A local energy with a node for a well between two plateaus

(a) A particle on the line has H = −d²/dx² + V with V = 20 tanh⁴x − 4 tanh²x + tanh x (ħ²/2m = 1). E₀ < E₁ < … are its levels. Bound the excited level E₁.
(b) As in (a), with V = 20 tanh⁴x − 4 tanh²x + 4 tanh x.
(c) As in (a), with V = 20 tanh⁴x − 4 tanh²x + 9 tanh x.

Bounds are rounded outwards (lower ones down, upper ones up). Gaps and percentages come from the rounded numbers as printed.

(a) Put t = tanh x ∈ (−1, 1), so that t′ = 1 − t² and V = 20t⁴ − 4t² + t, which tends to 15 on the left and 17 on the right.

Let ξ = P exp(−∫W dx) have one node. States that vanish at ξ's node form a subspace of codimension one, on which Barta's argument works on each side, so E₁ ≥ inf U with U = Hξ/ξ = V + W′ − W² + (2WP′ − P″)/P. W is chosen to cancel the pole, and primes mean d/dx.

Take P = t + 1/12 and W = 2t + 1/4. Then
  2WP′ − P″ = −6t³ − t²/2 + 6t + 1/2 = (6 − 6t²)(t + 1/12)
  V + W′ − W² = 20t⁴ − 10t² + 31/16
  U = 20t⁴ − 16t² + 127/16
  U − 379/80 = 20t⁴ − 16t² + 16/5 = 20(t² − 2/5)² ≥ 0
so E₁ ≥ 379/80 > 4.73.

Upper bound. The eigenvalues of H on any two-dimensional subspace, its Ritz values, lie above E₀ and E₁ in turn. Take φ = e^(−x/4) (sech x)^(5/2) and the orthogonal χ = (t + 1/10)φ. Matrix elements are taken as (g, Hh) = ∫(g′h′ + Vgh). Averaging over the normalized φ², (n + 5)⟨tⁿ⁺¹⟩ = n⟨tⁿ⁻¹⟩ − (1/2)⟨tⁿ⟩, so ⟨t⟩ = −1/10, ⟨t²⟩ = 7/40, ⟨t³⟩ = −23/560, ⟨t⁴⟩ = 611/8960, ⟨t⁵⟩ = −79/3584 and ⟨t⁶⟩ = 2523/71680. Then
  (φ, Hφ) = ⟨20t⁴ + 9t²/4 + 9t/4 + 1/16⟩ = 611/448 + 63/160 − 9/40 + 1/16 = 3573/2240
  (φ, Hχ) = ⟨20t⁵ + 2t⁴ + 19t³/4 + 109t²/40 − 177t/80 − 39/160⟩ = −395/896 + 611/4480 − 437/2240 + 763/1600 + 177/800 − 39/160 = −253/5600
  (χ, Hχ) = ⟨20t⁶ + 4t⁵ + 169t⁴/20 + 37t³/10 − 1283t²/200 − 193t/200 + 1521/1600⟩ = 2523/3584 − 79/896 + 103259/179200 − 851/5600 − 8981/8000 + 193/2000 + 1521/1600 = 864237/896000
  ‖χ‖² = ⟨t² + t/5 + 1/100⟩ = 7/40 − 1/50 + 1/100 = 33/200
The Ritz values solve (E − 3573/2240)(E − 26189/4480) = 5819/470400, so E₀ ≤ 6667/1792 − √((19043/8960)² + 5819/470400) < 1.60 and E₁ ≤ 6667/1792 + √((19043/8960)² + 5819/470400) < 5.85.

So 4.73 ≤ E₁ ≤ 5.85, a gap of 27% of the spacing E₁ − E₀ (4.21). Numerically (uncertified) E₁ ≈ 5.760. On the same scale the lower bound misses it by 24%, and the upper by 2.1%.

(b) Put t = tanh x ∈ (−1, 1), so that t′ = 1 − t² and V = 20t⁴ − 4t² + 4t, which tends to 12 on the left and 20 on the right.

Take P = t + 1/3 and W = 2t + 1. Then
  2WP′ − P″ = −6t³ − 2t² + 6t + 2 = (6 − 6t²)(t + 1/3)
  V + W′ − W² = 20t⁴ − 10t² + 1
  U = 20t⁴ − 16t² + 7
  U − 19/5 = 20t⁴ − 16t² + 16/5 = 20(t² − 2/5)² ≥ 0
so E₁ ≥ 19/5 = 3.8.

Upper bound. Take φ = e^(−x/2) (sech x)^(5/2) and the orthogonal χ = (t + 1/5)φ. Averaging over the normalized φ², (n + 5)⟨tⁿ⁺¹⟩ = n⟨tⁿ⁻¹⟩ − ⟨tⁿ⟩, so ⟨t⟩ = −1/5, ⟨t²⟩ = 1/5, ⟨t³⟩ = −3/35, ⟨t⁴⟩ = 3/35, ⟨t⁵⟩ = −1/21 and ⟨t⁶⟩ = 1/21. Then
  (φ, Hφ) = ⟨20t⁴ + 9t²/4 + 13t/2 + 1/4⟩ = 12/7 + 9/20 − 13/10 + 1/4 = 39/35
  (φ, Hχ) = ⟨20t⁵ + 4t⁴ + 19t³/4 + 149t²/20 − 19t/20 − 9/20⟩ = −20/21 + 12/35 − 57/140 + 149/100 + 19/100 − 9/20 = 16/75
  (χ, Hχ) = ⟨20t⁶ + 8t⁵ + 181t⁴/20 + 47t³/5 − 193t²/50 − 41t/25 + 81/100⟩ = 20/21 − 8/21 + 543/700 − 141/175 − 193/250 + 41/125 + 81/100 = 794/875
  ‖χ‖² = ⟨t² + 2t/5 + 1/25⟩ = 1/5 − 2/25 + 1/25 = 4/25
The Ritz values solve (E − 39/35)(E − 397/70) = 64/225, so E₀ ≤ 95/28 − √((319/140)² + 64/225) < 1.06 and E₁ ≤ 95/28 + √((319/140)² + 64/225) < 5.74.

So 3.80 ≤ E₁ ≤ 5.74, a gap of 42% of the spacing E₁ − E₀ (4.61). Numerically (uncertified) E₁ ≈ 5.582. On the same scale the lower bound misses it by 39%, and the upper by 3.4%.

(c) Put t = tanh x ∈ (−1, 1), so that t′ = 1 − t² and V = 20t⁴ − 4t² + 9t, which tends to 7 on the left and 25 on the right.

Take P = t + 1/2 and W = 5/4 − 3t². Then
  2WP′ − P″ = 6t⁴ − 2t³ − 17t²/2 + 2t + 5/2 = (6t³ − 5t² − 6t + 5)(t + 1/2)
  V + W′ − W² = 11t⁴ + 6t³ + 7t²/2 + 3t − 25/16
  U = 11t⁴ + 12t³ − 3t²/2 − 3t + 55/16
  U − 11/4 = 11t⁴ + 12t³ − 3t²/2 − 3t + 11/16 = 11(t² + 6t/11 − 1/4)² + 8t²/11 ≥ 0
so E₁ ≥ 11/4 = 2.75.

Upper bound. Take φ = e^(−2x) sech³x and the orthogonal χ = (t + 2/3)φ. Averaging over the normalized φ², (n + 6)⟨tⁿ⁺¹⟩ = n⟨tⁿ⁻¹⟩ − 4⟨tⁿ⟩, so ⟨t⟩ = −2/3, ⟨t²⟩ = 11/21, ⟨t³⟩ = −3/7, ⟨t⁴⟩ = 23/63, ⟨t⁵⟩ = −20/63 and ⟨t⁶⟩ = 65/231. Then
  (φ, Hφ) = ⟨20t⁴ + 5t² + 21t + 4⟩ = 460/63 + 55/21 − 14 + 4 = −5/63
  (φ, Hχ) = ⟨20t⁵ + 40t⁴/3 + 8t³ + 79t²/3 + 15t + 2/3⟩ = −400/63 + 920/189 − 24/7 + 869/63 − 10 + 2/3 = −85/189
  (χ, Hχ) = ⟨20t⁶ + 80t⁵/3 + 188t⁴/9 + 107t³/3 + 260t²/9 + 20t/3 + 1/9⟩ = 1300/231 − 1600/189 + 4324/567 − 107/7 + 2860/189 − 40/9 + 1/9 = 1880/6237
  ‖χ‖² = ⟨t² + 4t/3 + 4/9⟩ = 11/21 − 8/9 + 4/9 = 5/63
The Ritz values solve (E + 5/63)(E − 376/99) = 1445/567, so E₀ ≤ 859/462 − √((2687/1386)² + 1445/567) < −0.65 and E₁ ≤ 859/462 + √((2687/1386)² + 1445/567) < 4.38.

So 2.75 ≤ E₁ ≤ 4.38, a gap of 31% of the spacing E₁ − E₀ (5.24). Numerically (uncertified) E₁ ≈ 4.176. On the same scale the lower bound misses it by 27%, and the upper by 3.9%.